Replacing the long-range repulsion in a 14-dot piece of the square lattice by a short-range lower bound

The dots, with one orbital each, lie on a square grid:

 1   2   3   4
 5       6   7
 8   9  10  11
12  13  14

The 18 nearest-neighbour bonds are 1–2–3–4, 6–7, 8–9–10–11, 12–13–14, 1–5, 3–6, 4–7, 5–8, 6–10, 7–11, 8–12, 9–13 and 10–14. The Hamiltonian is H = −t Σ hᵢⱼ + U Σ nᵢ↑nᵢ↓ + Σ Vᵢⱼnᵢnⱼ, where hᵢⱼ = Σσ (c†ᵢσ cⱼσ + h.c.) hops along a bond. Here t = 1 and U = 8, so energies are in units of t. The last sum has each pair of dots once. At r spacings apart, Vᵢⱼ is 2/r rounded to 0.01.

E₀ is the lowest energy of this finite extended Hubbard model with three electrons. How much of the repulsion can a short-range model keep, while staying below it as an operator?

Bounds are rounded outwards (lower ones down, upper ones up), and the uniform repulsion W is rounded down. Errors come from the printed numbers.

Up to one-body terms the repulsion is ½Σᵢⱼ Vᵢⱼnᵢnⱼ, with Vᵢᵢ = U. Some of its rows are:
dot 1: 8.00, 2.00, 1.00, 0.67, 2.00, 0.89, 0.63, 1.00, 0.89, 0.71, 0.55, 0.67, 0.63, 0.55
dot 2: 2.00, 8.00, 2.00, 1.00, 1.41, 1.41, 0.89, 0.89, 1.00, 0.89, 0.71, 0.63, 0.67, 0.63
dot 3: 1.00, 2.00, 8.00, 2.00, 0.89, 2.00, 1.41, 0.71, 0.89, 1.00, 0.89, 0.55, 0.63, 0.67
dot 4: 0.67, 1.00, 2.00, 8.00, 0.63, 1.41, 2.00, 0.55, 0.71, 0.89, 1.00, 0.47, 0.55, 0.63
dot 6: 0.89, 1.41, 2.00, 1.41, 1.00, 8.00, 2.00, 0.89, 1.41, 2.00, 1.41, 0.71, 0.89, 1.00
dot 7: 0.63, 0.89, 1.41, 2.00, 0.67, 2.00, 8.00, 0.63, 0.89, 1.41, 2.00, 0.55, 0.71, 0.89

Put xᵢ = nᵢ − ρᵢ, with ρ = (0.14, 0.16, 0.28, 0.24, 0.16, 0.2, 0.27, 0.28, 0.2, 0.24, 0.16, 0.24, 0.27, 0.16) rounded from the symmetry-averaged density of H's numerical ground state and adjusted so that Σxᵢ = 0; all eigenvalues below are on such neutral vectors. If V − W is positive semidefinite on them, dropping ½x·(V − W)x can only lower the energy. This is Onsager's argument, and it leaves the repulsion W and a one-body potential. The simpler model's ground state, tried in the full H, also gives an upper bound. A uniform on-site W can be as large as V's least eigenvalue, 5.141, whose charge pattern is (0.07, −0.06, 0.25, −0.18, −0.06, −0.35, 0.29, 0.25, −0.35, 0.52, −0.24, −0.18, 0.29, −0.24). With W = 5.14, the dropped term's mean in H's numerical ground state is spread over V's eigenvectors as follows.

eigenvalue v | ⟨x²⟩ along it | ½(v − 5.14)⟨x²⟩
5.141 | 0.2229 | 0.0001
5.232 | 0.2369 | 0.011
5.418 | 0.1953 | 0.027
5.620 | 0.2123 | 0.051
5.811 | 0.2317 | 0.078
6.032 | 0.1771 | 0.079
6.123 | 0.2214 | 0.109
6.535 | 0.2046 | 0.143
7.070 | 0.1850 | 0.179
7.400 | 0.1655 | 0.187
7.879 | 0.1482 | 0.203
10.191 | 0.0963 | 0.243
11.062 | 0.0623 | 0.184

A small semidefinite program then chooses, for each of three ranges, a W that is positive semidefinite on neutral vectors and makes that mean nearly least, and V − W ⪰ 0 is checked exactly after rounding. The table has one entry of each symmetry class where some W isn't 0.

dot or pair | V | W on-site | W up to one bond | W up to two bonds
1 | 8.00 | 5.29 | 6.65 | 6.95
2 | 8.00 | 5.73 | 6.17 | 6.79
3 | 8.00 | 4.70 | 6.47 | 6.84
4 | 8.00 | 5.83 | 6.89 | 7.25
6 | 8.00 | 5.49 | 5.80 | 6.75
7 | 8.00 | 4.63 | 6.03 | 6.84
10 | 8.00 | 4.77 | 6.24 | 6.51
11 | 8.00 | 5.87 | 6.18 | 6.85
1–2 | 2.00 | 0 | 0.62 | 1.00
2–3 | 2.00 | 0 | 0.68 | 0.91
3–4 | 2.00 | 0 | 0.82 | 1.11
3–6 | 2.00 | 0 | 0.40 | 0.86
4–7 | 2.00 | 0 | 0.69 | 1.15
6–7 | 2.00 | 0 | 0.25 | 0.90
6–10 | 2.00 | 0 | 0.59 | 0.81
7–11 | 2.00 | 0 | 0.55 | 0.96
10–11 | 2.00 | 0 | 0.51 | 0.75
1–3 | 1.00 | 0 | 0 | 0.11
2–4 | 1.00 | 0 | 0 | 0.22
2–5 | 1.41 | 0 | 0 | 0.33
2–6 | 1.41 | 0 | 0 | 0.30
3–7 | 1.41 | 0 | 0 | 0.39
3–10 | 1.00 | 0 | 0 | 0.02
4–6 | 1.41 | 0 | 0 | 0.50
4–11 | 1.00 | 0 | 0 | 0.19
6–9 | 1.41 | 0 | 0 | 0.33
6–11 | 1.41 | 0 | 0 | 0.37
6–14 | 1.00 | 0 | 0 | 0.10
7–10 | 1.41 | 0 | 0 | 0.24
11–14 | 1.41 | 0 | 0 | 0.41

Each interacting model's energy is certified by Cholesky factorization in every spin sector, in about 0.2 s. The best determinant found, with Sᶻ = 3/2, gives −4.018, which is 0.199 above the last row's upper bound. Errors are measured from that bound, as shares of this correlation energy.

W | largest eigenvalue of V − W | dropped term's mean in H's state | Σ⟨nᵢ↑nᵢ↓⟩ in the simpler model | E₀ ≥ | E₀ ≤ | lower bound's error
none (Hartree) | 11.06 | 7.557 | 0.21 | −12.439 | −2.286 | 4132%
uniform on-site | 5.92 | 1.494 | 0.03 | −5.793 | −4.112 | 792%
on-site | 5.90 | 1.348 | 0.03 | −5.647 | −4.116 | 719%
up to one bond | 3.51 | 0.503 | 0.02 | −4.748 | −4.185 | 267%
up to two bonds | 1.52 | 0.182 | 0.02 | −4.406 | −4.211 | 95%
all of V | 0.00 | 0.000 | 0.02 | −4.218 | −4.217 | –

Cutting V off in the fluctuations x, while keeping the one-body potential, isn't safe. Taking U alone or U and the bonds' Vᵢⱼ as W leaves least eigenvalues of −2.86 and −2.60 in V − W, and gives energies of about −2.396 and −3.649, both above E₀.